Handy–Bessis bounds for the potential 5/r⁴ − 2r − 0.1r³ + 0.1r⁴ (two dimensions, ℓ = 1)

A particle in two dimensions has H = p² + V(r), with V = 5/r⁴ − 2r − 0.1r³ + 0.1r⁴ and ħ = 2m = 1. Its angular momentum is ℓ = 1. Bound the lowest level of this sector, E₀.

Bounds, including derived ones, are rounded outwards (lower ones down, upper ones up). Widths and widening factors come from the printed numbers.

The reduced radial function u obeys −u″ + Uu = Eu, with U = 5r⁻⁴ + 0.75r⁻² − 2r − 0.1r³ + 0.1r⁴, and vanishes at the origin faster than any power. The lowest state has no node, so μₜ = ∫rᵗu dr are the moments of a positive measure. For a test function h, (H − E)h = R with
  R = −h″ + (0.1r⁴ − 0.1r³ − 2r + 0.75r⁻² + 5r⁻⁴ − E)h.
At E = E₀, ∫Ru dr = 0. Taking h = rᵗ for any integer t gives
  0.1μₜ₊₄ − 0.1μₜ₊₃ − 2μₜ₊₁ − Eμₜ − 0.25(2t + 1)(2t − 3)μₜ₋₂ + 5μₜ₋₄ = 0
With μ₀ = 1, in terms of E, μ₁, μ₋₁, μ₂, μ₋₂, μ₃, μ₋₃ and μ₄,
  μ₋₄ = 0.2E + 0.4μ₁ − 0.15μ₋₂ + 0.02μ₃ − 0.02μ₄
  μ₋₅ = 0.4 + 0.2Eμ₋₁ + 0.02μ₂ − 0.02μ₃ + 0.25μ₋₃
  μ₅ = 10Eμ₁ − 7.5μ₋₁ + 20μ₂ − 50μ₋₃ + μ₄
  μ₋₆ = (420E + 880μ₁ + 800μ₋₁ − 40μ₂ − 315μ₋₂ + 400Eμ₋₂ + 42μ₃ − 42μ₄)/2000

Their Hankel matrix must be positive, also when weighted by r. Where that fails, some h has R > 0, which the integral above forbids at E₀. At E = −2.1,
  h = 0.6r² − 6.7r + 24.9 − 36r⁻¹ + 25r⁻² − 8r⁻³ + r⁻⁴
  h″ = 1.2 − 72r⁻³ + 150r⁻⁴ − 96r⁻⁵ + 20r⁻⁶
  R = 0.06r⁶ − 0.73r⁵ + 3.16r⁴ − 7.29r³ + 20.76r² − 67.17r + 124.44 − 130.725r⁻¹ + 90.175r⁻² − 7.3r⁻³ − 4.65r⁻⁴ − 90r⁻⁵ + 105.75r⁻⁶ − 40r⁻⁷ + 5r⁻⁸
R is positive for r > 0, with minimum 0.046 at r ≈ 2.31. As h > 0 too, the local energy E + R/h exceeds E, and E₀ > −2.1 (Barta).
At E = −1.5,
  h = 100r³ − 1000r² + 3490r − 5196 + 3890r⁻¹ − 1400r⁻² + 200r⁻³ + r⁻⁵
  h″ = 600r − 2000 + 7780r⁻³ − 8400r⁻⁴ + 2400r⁻⁵ + 30r⁻⁷
  R = 10r⁷ − 110r⁶ + 449r⁵ − 1068.6r⁴ + 3058.6r³ − 9009r² + 15262r − 14344 + 11752.6r⁻¹ − 11397.1r⁻² + 12887.5r⁻³ − 18632r⁻⁴ + 17201.5r⁻⁵ − 7000r⁻⁶ + 970.75r⁻⁷ + 5r⁻⁹
R is positive for r > 0, with minimum 2.5 at r ≈ 2.27. Also h > 0, so E₀ > −1.5.
At E = 4,
  h = 0.3r³ − 6r² + 47r − 158.2 + 233r⁻¹ − 172r⁻² + 67r⁻³ − 13r⁻⁴ + r⁻⁵
  h″ = 1.8r − 12 + 466r⁻³ − 1032r⁻⁴ + 804r⁻⁵ − 260r⁻⁶ + 30r⁻⁷
  R = 0.03r⁷ − 0.63r⁶ + 5.3r⁵ − 21.12r⁴ + 49.92r³ − 110.5r² + 150.725r + 166.3 − 549.85r⁻¹ + 405.25r⁻² − 298.25r⁻³ + 162r⁻⁴ + 407.25r⁻⁵ − 609.75r⁻⁶ + 305.75r⁻⁷ − 65r⁻⁸ + 5r⁻⁹
R is positive for r > 0, with minimum 0.33 at r ≈ 3.53. Here h changes sign at r ≈ 0.867 and 3.59. Kept only where h < 0, so that hR < 0, the test function is a trial state of energy below E, so E₀ < 4.
The table has the best bounds found as more moments are used, each with an exactly checked h. Diagonalization guides the search for E. The interval's width is relative to the first excitation energy in this sector, E₁ − E₀ ≈ 4.06.

moments | matrix size | E₀ | width | seconds
r⁻⁵ to r³ | 5 | ≥ −3.3 | — | 0.03
r⁻⁶ to r⁴ | 6 | ≥ −2.6 | — | 0.03
r⁻⁷ to r⁵ | 7 | ≥ −2.6 | — | 0.04
r⁻⁸ to r⁶ | 8 | [−2.0, 63.4] | 16 | 0.1
r⁻⁹ to r⁷ | 9 | [−1.29, 2.8] | 1.0 | 0.09
r⁻¹¹ to r⁹ | 11 | [−1.20, −0.76] | 0.11 | 0.1
r⁻¹³ to r¹¹ | 13 | [−0.943, −0.83] | 0.028 | 0.2
r⁻¹⁵ to r¹³ | 15 | [−0.920, −0.898] | 0.0054 | 0.2
r⁻¹⁷ to r¹⁵ | 17 | [−0.9098, −0.9060] | 9.4×10⁻⁴ | 0.4
r⁻²¹ to r¹⁹ | 21 | [−0.90806, −0.907932] | 3.2×10⁻⁵ | 0.7

With moments from r⁻¹¹ to r⁹: leaving out the matrix weighted by r widens the interval to [−1.34, −0.41], by a factor of 2.1.

Let E* be the lowest level for ℓ = 2. With test functions h,
  R = −h″ + (0.1r⁴ − 0.1r³ − 2r + 3.75r⁻² + 5r⁻⁴ − E)h
  0.1μₜ₊₄ − 0.1μₜ₊₃ − 2μₜ₊₁ − Eμₜ − 0.25(2t + 3)(2t − 5)μₜ₋₂ + 5μₜ₋₄ = 0
  μ₋₄ = 0.2E + 0.4μ₁ − 0.75μ₋₂ + 0.02μ₃ − 0.02μ₄
  μ₋₅ = 0.4 + 0.2Eμ₋₁ + 0.02μ₂ − 0.02μ₃ − 0.35μ₋₃
  μ₅ = 10Eμ₁ − 37.5μ₋₁ + 20μ₂ − 50μ₋₃ + μ₄
At E = −1.5,
  h = r² − 10.9r + 39.52 − 55.4r⁻¹ + 36r⁻² − 10r⁻³ + r⁻⁴
  h″ = 2 − 110.8r⁻³ + 216r⁻⁴ − 120r⁻⁵ + 20r⁻⁶
  R = 0.1r⁶ − 1.19r⁵ + 5.042r⁴ − 11.492r³ + 32.44r² − 99.99r + 172.93 − 196.075r⁻¹ + 227.2r⁻² − 168.45r⁻³ + 118.1r⁻⁴ − 194.5r⁻⁵ + 163.75r⁻⁶ − 50r⁻⁷ + 5r⁻⁸
R is positive for r > 0, with minimum 0.010 at r ≈ 2.40. Also h > 0, so E* > −1.5.
Moments from r⁻²¹ to r¹⁹ put E* in [−0.19628, −0.19611], and E* − E₀ in [0.711652, 0.711950].